Free energy of edge covers on the square lattice

Each edge of the infinite square lattice is empty (0) or carries a bond (1). A vertex has Boltzmann weight 1 with one bond, two bonds at a right angle or four bonds; 3 with two bonds in line; 2 with three bonds; and is otherwise forbidden. Bound κ = lim Z^(1/N), where Z sums these weights on a rectangle of N vertices, with the outgoing edges free. The free energy per vertex is −kT ln κ.

Bounds are rounded outwards (lower ones down, upper ones up), and the gaps between them come from the printed numbers.

Let λₙ and μₙ be the growth factors of Z per row on an open strip and on a cylinder, with rows of n vertices. Building Z column by column instead uses a matrix S that is symmetric, because the weights are mirror symmetric. Rayleigh's principle for S, with half of a strip as trial vector, gives κ^(n−m) ≥ λₙ/λₘ for even m < n, and tr Sⁿ gives κⁿ ≤ μₙ for even n (Calkin–Wilf).

Each growth factor is the top eigenvalue of a transfer matrix T, in which a row stands for the n edges that lead to the next. Rows equivalent under spatial symmetry form one class. Entry (i, j) sums the weights of all rows of class j that can follow one of class i. Rows that are forbidden, or that nothing can follow, are left out.

With no vertices a row is one free edge, so λ₀ = 2.
Strip of 1, on 0, 1: T = [5 5; 5 8], so λ₁ = (13 + √109)/2 ≈ 11.720.
Strip of 2, on 00, 01, 11: T = [17 28 13; 14 30 19; 13 38 34] has the characteristic factor x³ − 81x² + 825x − 500, so λ₂ ≈ 69.179.
Cylinder of 2, joined both ways round, on 00, 01, 11: T = [11 16 7; 8 14 9; 7 18 18] has the characteristic factor x³ − 43x² + 265x − 16, so μ₂ ≈ 35.561.
Strip of 3, on 000, 001, 010, 011, 101, 111: T = [56 94 41 74 39 34; 47 98 37 86 48 49; 41 74 35 80 34 45; 37 86 40 118 49 81; 39 96 34 98 57 73; 34 98 45 162 73 144] maps (19, 21, 18, 25, 24, 35) to (7752, 8634, 7354, 10190, 9742, 14356), so 9742/24 ≤ λ₃ ≤ 8634/21. Numerically, λ₃ ≈ 408.85.
Cylinder of 3, on 000, 001, 011, 111: T = [36 81 63 18; 27 67 62 23; 21 62 77 39; 18 69 117 76] maps (14, 13, 15, 22) to (2898, 2685, 3113, 4576), so 2685/13 ≤ μ₃ ≤ 4576/22. Numerically, μ₃ ≈ 207.33.
Strip of 4, on 0000, 0001, 0010, 0011, 0101, 0110, 0111, 1001, 1011, 1111: T = [185 310 274 248 228 106 194 130 206 89; 155 324 238 278 244 97 228 163 272 128; 137 238 228 236 196 109 226 103 202 116; 124 278 236 342 252 123 338 145 334 209; 114 244 196 252 206 103 270 127 262 173; 106 194 218 246 206 157 348 89 232 193; 97 228 226 338 270 174 502 128 382 343; 130 326 206 290 254 89 256 205 356 185; 103 272 202 334 262 116 382 178 430 311; 89 256 232 418 346 193 686 185 622 610] maps (20, 22, 19, 26, 21, 22, 31, 25, 29, 43) to (48359, 53771, 45385, 62746, 51098, 52746, 74125, 59858, 70755, 104359), so 45385/19 ≤ λ₄ ≤ 53771/22. Numerically, λ₄ ≈ 2417.1.
Cylinder of 4, on 0000, 0001, 0011, 0101, 0111, 1111: T = [119 356 280 132 220 47; 89 288 260 114 232 60; 70 260 292 118 312 99; 66 228 236 94 248 83; 55 232 312 124 412 165; 47 240 396 166 660 322] maps (27, 25, 29, 24, 34, 50) to (33231, 30767, 35248, 29164, 41567, 61277), so 29164/24 ≤ μ₄ ≤ 33231/27. Numerically, μ₄ ≈ 1222.7.

Each eigenvalue lies between a Rayleigh quotient and the largest ratio (Tv)ᵢ/vᵢ of a positive vector (Collatz–Wielandt), and what follows uses those enclosures unrounded, or the exact values. The table takes the best m, and gives the least gap so far in ln κ over the estimated entropy, Δ ≈ 1.22 per vertex.
n | m | κ ≥ | κ ≤ | gap/Δ | time
1 | 0 | 5.8600 | – | – | <0.01 s
2 | 0 | 5.8812 | 5.9633 | 1.1% | <0.01 s
3 | 2 | 5.9101 | – | 0.73% | <0.01 s
4 | 2 | 5.9109 | 5.9133 | 0.033% | <0.01 s
5 | 4 | 5.9122 | – | 0.015% | <0.01 s
6 | 4 | 5.912277 | 5.912375 | 0.0014% | <0.01 s
7 | 6 | 5.912342 | – | 0.00046% | <0.01 s
8 | 6 | 5.9123447 | 5.9123493 | 6.4×10⁻⁵% | <0.01 s
9 | 8 | 5.9123481 | – | 1.7×10⁻⁵% | <0.01 s
10 | 8 | 5.912348222 | 5.912348442 | 3.1×10⁻⁶% | 0.02 s
11 | 10 | 5.912348394 | – | 6.7×10⁻⁷% | 0.01 s

Altogether 5.912348394 ≤ κ ≤ 5.912348442, so 1.7770431118 ≤ ln κ ≤ 1.7770431201. With all weights raised to the powers 1 ∓ 0.0002, μ₁₀ gives κ ≤ 5.911693789 and κ ≤ 5.913003218. As ln κ is convex in that power, chords to κ ≥ 5.912348394 bound its slope, the mean log weight per vertex: 0.55362 ≤ ⟨ln w⟩ ≤ 0.55375. So the entropy has 1.22329 ≤ ln κ − ⟨ln w⟩ ≤ 1.22343.